The three lowest ²P° levels of Ar¹⁵⁺, by Lehmann's method

Ar¹⁵⁺ has three electrons around a clamped point nucleus of charge Z = 18. In the continuum, H = Σᵢ(pᵢ²/2 − 18/rᵢ) + Σᵢ<ⱼ 1/rᵢⱼ hartree. The sector ²P° has spin 1/2, L = 1 and odd parity, with multiplets at E₁ ≤ E₂ ≤ …. Enclose E₁, E₂ and E₃.

Bounds and ranges are rounded outwards (lower ends down, upper ends up), with c and η rounded up. Gaps and the last table's ranges come from the printed numbers.

For a large nuclear charge Z, first-order perturbation theory gives:
order as Z → ∞ | configuration | energy | at Z = 18
1 | 1s²2p | −(9/8)Z² + 1.0935Z | −344.82
2 | 1s²3p | −(19/18)Z² + 0.8381Z | −326.91
3 | 1s²4p | −(33/32)Z² + 0.7462Z | −320.69
4 | 1s²5p | −(51/50)Z² + 0.7031Z | −317.82

Lehmann's method needs a proved count of the ²P° levels below some ρ. Bazley's inequality 1/r₁₂ ≥ P(P r₁₂ P)⁻¹P gives solvable Hamiltonians below H, where P projects on pairs from a set of hydrogenic and compact Slater-type orbitals. All omitted orbitals of each l are lowered to the first of them (marked ≥) and feel no repulsion, so the lowest state that uses one is infinitely degenerate, and caps every bound.
orbitals | states | cap (core + omitted orbitals) | E₁ ≥ | E₂ ≥ | E₃ ≥ | E₄ ≥
no repulsion | – | – | −364.5 | −342 | −334.125 | −330.48
1s, 2p–5p | 68 | ¹S + ≥6p at −320.216 | −349.081 | −330.505 | −324.047 | −321.087
1s, 2p–5p + 2 compact | 145 | ¹S + ≥6p at −318.209 | −346.812 | −328.412 | −322.013 | −319.073
1s, 2p–6p + 5 compact | 469 | ¹S + ≥7p at −316.600 | −346.076 | −327.860 | −321.519 | −318.587
1s, 2p–6p + 25 compact | 6723 | ¹S + ≥7p at −316.358 | −345.520 | −327.445 | −321.159 | −318.272
1s, 2p–9p + 25 compact | 9408 | ¹S + ≥10p at −314.671 | −345.519 | −327.438 | −321.142 | −318.239

From above, 500 Gaussians exp(−Σ aᵢⱼ rᵢ·rⱼ) times one component of a vector u, with u linear in the rᵢ, projected on ²P°, give E₁ ≤ −345.349260, E₂ ≤ −327.25861 and E₃ ≤ −320.96138. E₁ and E₂ are at least 17 apart; E₂ and E₃ are at least 6.1 apart; E₃ and E₄ are at least 2.7 apart. So exactly three levels lie below ρ = −318.239.

If (H − x)(H − ρ)/(H + c) is negative on a j-dimensional trial space, with H + c > 0, at least j levels lie between x and ρ. For normalized Ritz vectors ψᵢ with values Uᵢ, the inverse is needed only on Rᵢ = (H − Uᵢ)ψᵢ, and only from above (Goerisch). Split H into kinetic and potential energy, T + V. In this sector H ≥ −345.519, so a dilation gives 0.78T + V ≥ −345.519/0.78. Hence H + c ≥ 0.22(T + 40) for c = 452 ≥ 0.22 × 40 + 345.519/0.78. Heat kernels then give a matrix η ≥ ⟨Rᵢ,(T + 40)⁻¹Rⱼ⟩. As (ρ + c)/0.22 ≤ 609, level i loses about 609ηᵢᵢ/(ρ − Uᵢ) while that is well below the spacings. Otherwise a higher vector's loss can drag down the levels beneath it. The proved bounds solve the whole 3×3 problem, in ball arithmetic.
20 Gaussians (1.4 s):
  U₁ = −344.613, ‖R₁‖² = 24000, η₁₁ = 0.652, proved E₁ ≥ −380.8
  U₂ = −326.788, ‖R₂‖² = 20000, η₂₂ = 0.490, proved E₂ ≥ −358.6
  U₃ = −320.596, ‖R₃‖² = 18400, η₃₃ = 0.409, proved E₃ ≥ −350.0
60 Gaussians (4.8 s):
  U₁ = −345.329, ‖R₁‖² = 5720, loss ≈ 609 × 0.0191/27.1 = 0.43, proved E₁ ≥ −345.761
  U₂ = −327.241, ‖R₂‖² = 5580, loss ≈ 609 × 0.0173/9.00 = 1.2, proved E₂ ≥ −328.43
  U₃ = −320.940, ‖R₃‖² = 5960, loss ≈ 609 × 0.0200/2.70 = 4.5, proved E₃ ≥ −325.25
200 Gaussians (26 s):
  U₁ = −345.34902, ‖R₁‖² = 1040, loss ≈ 609 × 2.88×10⁻⁴/27.1 = 0.0065, proved E₁ ≥ −345.35547
  U₂ = −327.2584, ‖R₂‖² = 1090, loss ≈ 609 × 2.45×10⁻⁴/9.02 = 0.017, proved E₂ ≥ −327.2750
  U₃ = −320.9611, ‖R₃‖² = 1090, loss ≈ 609 × 3.25×10⁻⁴/2.72 = 0.073, proved E₃ ≥ −321.0337
500 Gaussians (120 s):
  U₁ = −345.349260, ‖R₁‖² = 183, loss ≈ 609 × 3.35×10⁻⁵/27.1 = 7.5×10⁻⁴, proved E₁ ≥ −345.350012
  U₂ = −327.25861, ‖R₂‖² = 174, loss ≈ 609 × 3.26×10⁻⁵/9.02 = 0.0022, proved E₂ ≥ −327.26082
  U₃ = −320.96138, ‖R₃‖² = 194, loss ≈ 609 × 4.28×10⁻⁵/2.72 = 0.0096, proved E₃ ≥ −320.97095

Lower bounds with 500 Gaussians, and gaps relative to binding energies of about 32.4, 14.4 and 8.05:
method | E₁ | E₂ | E₃
comparison Hamiltonian | −345.519 (0.52%) | −327.438 (1.2%) | −321.142 (2.2%)
Lehmann without the weight 1/(H + c) | −393.3 (148%) | −352.3 (174%) | −345.5 (305%)
one vector, ρ = the next comparison level | −345.35032 (0.0033%) | −327.26179 (0.022%) | −320.97095 (0.12%)
one vector, ρ = the bound just proved for the level above | −345.35032 (0.0033%) | −327.26170 (0.021%) | −320.97095 (0.12%)
all three vectors together | −345.350012 (0.0023%) | −327.26082 (0.015%) | −320.97095 (0.12%)
For E₁, moving ρ from −327.438 to −318.239 by including the higher vectors narrows the gap by a factor of 1.4.

The ²P° continuum starts at the lowest ¹S level of Ar¹⁶⁺, which a separate calculation puts in [−312.90723, −312.90718]. The best enclosures follow, with each binding energy also written as 128/ν². The last two columns are the trial states', and uncertified.
i | Eᵢ | Eᵢ − E₁ | binding | ν | ⟨Σrᵢ⟩ | repulsion
1 | [−345.350012, −345.349260] | 0 | [32.44203, 32.44284] | [1.986303, 1.986329] | 0.478 | 18.61
2 | [−327.26082, −327.25861] | [18.0884, 18.0915] | [14.3513, 14.3537] | [2.98622, 2.98648] | 0.944 | 14.40
3 | [−320.97095, −320.96138] | [24.378, 24.389] | [8.0541, 8.0638] | [3.9841, 3.9866] | 1.60 | 12.90